Li²⁺ in a spherical cavity: Temple and Lehmann bounds

In atomic units, H = −½∇² − 3/r acts in the 3D continuum region r < 1.5, with ψ = 0 at r = 1.5. Enclose E, the lowest level with ℓ = 2. Levels are counted within that sector.

Bounds, including intermediate ones, are rounded outwards (lower ones down, upper ones up). Gaps and percentages come from the printed numbers.

If E < ρ ≤ E₂, the second level, then (H − E)(H − ρ) ≥ 0. That gives Temple's E ≥ ⟨H⟩ − variance/(ρ − ⟨H⟩) whenever ⟨H⟩ < ρ. Removing the wall at r = 1.5 lowers every level, to the Coulomb level n = 2 + 2 = 4, so E₂ ≥ −3²/(2·4²) ≥ −0.2813. A share 0.16 of the kinetic energy holds −3/r above its level n = 3, −0.5/0.16. The other 0.84 sees the empty cavity, whose second level exceeds 18.38, so E₂ ≥ 0.84·18.38 − 0.5/0.16 ≥ 12.31. The tangent 3/r ≤ (9/8)/r² + 2 turns the empty cavity's Bessel order 5/2 into 2. That function's second positive zero exceeds 8.417, so E₂ ≥ 8.417²/4.5 − 2 ≥ 13.74. Rounding down, take ρ = 13.

Put r = 1.5x and write the radial function as r² f(x). On 0 < x < 1,
  Hf = [−2x f″ − 12f′ − 18f]/(9x).
The measure is x⁶ dx, and f needs f(1) = 0. The first three basis functions are
  f₁ = 1 − x,  Hf₁ = −(2/3)/x + 2
  f₂ = x − x²,  Hf₂ = −(4/3)/x + 10/9 + 2x
  f₃ = x² − x³,  Hf₃ = −28/9 + (10/3)x + 2x²
i, j | ⟨fᵢ, fⱼ⟩ | ⟨fᵢ, Hfⱼ⟩ | ⟨Hfᵢ, Hfⱼ⟩
1, 1 | 1/252 | 5/252 | 68/315
1, 2 | 1/360 | 1/63 | 1343/5670
2, 2 | 1/495 | 157/11340 | 29/105
1, 3 | 1/495 | 7/540 | 142/567
2, 3 | 1/660 | 107/8910 | 571/1890
3, 3 | 1/858 | 97/8910 | 302/891

Alone, f₁ has ⟨H⟩ = 5 ≈ 5.00 and variance 29.40. Subtracting 29.40/8 ≈ 3.68 gives E ≥ 1.32.
The 2×2 secular equation 189ε² − 4300ε + 14300 = 0 has roots 4.0447 and 18.707 (rounded up), so E ≤ 4.0447. Lehmann's vector, which maximizes the Temple bound, is near
  f = 13f₁ − 10f₂ = 13 − 23x + 10x²,
  Hf = (14/3)/x + 134/9 − 20x,
with ⟨H⟩ = 15235/3753 ≈ 4.0594 and variance 0.2582. Subtracting 0.2582/8.941 ≈ 0.0289 gives E ≥ 4.0305.
The 3×3 secular equation 567ε³ − 34155ε² + 468468ε − 1372514 = 0 has roots 4.0400, 14.302 and 41.897 (rounded up), so E ≤ 4.0400. Lehmann's vector is near
  f = 6f₁ − 7f₂ + 2f₃ = 6 − 13x + 9x² − 2x³,
  Hf = (16/3)/x − 2 − (22/3)x + 4x²,
with ⟨H⟩ = 42029/10398 ≈ 4.042027 and variance 0.06684. Subtracting 0.06684/8.958 ≈ 0.007461 gives E ≥ 4.03456.

More polynomials close the gap, which is given relative to Δ = E₂ − E ≈ 10.2:
functions | Ritz upper | Temple with Ritz's vector | Lehmann lower | gap/Δ | seconds
1 | 5.1 | 1.3 | 1.3 | 0.37 | 0.001
2 | 4.045 | 3.975 | 4.030 | 0.0015 | 0.002
3 | 4.0400 | 4.0295 | 4.0351 | 4.8e-4 | 0.003
4 | 4.03888 | 4.03843 | 4.03873 | 1.5e-5 | 0.004
6 | 4.03886162 | 4.03886125 | 4.03886147 | 1.5e-8 | 0.007

The lower bound that each floor gives, with three functions (the last is min Hψ/ψ for a polynomial with one node):
floor | ρ | Lehmann
free atom | −0.2813 | no bound
shared kinetic energy | 12.31 | 4.03471
inverse-square tangent | 13.74 | 4.03557
local energy | 14.2 | 4.03581
At ρ = 13, raising the lower bound from 4.0351 to 4.03886147 closes 77% of the 3-function gap.

Local-energy bounds on the lowest level at four values of ℓ:
ℓ | lower | upper
0 | −4.430 | −4.429
1 | 0.556 | 0.557
2 | 4.038 | 4.039
3 | 7.783 | 7.784
So E lies above the lowest levels of ℓ = 0 and 1, and below every level of ℓ = 3.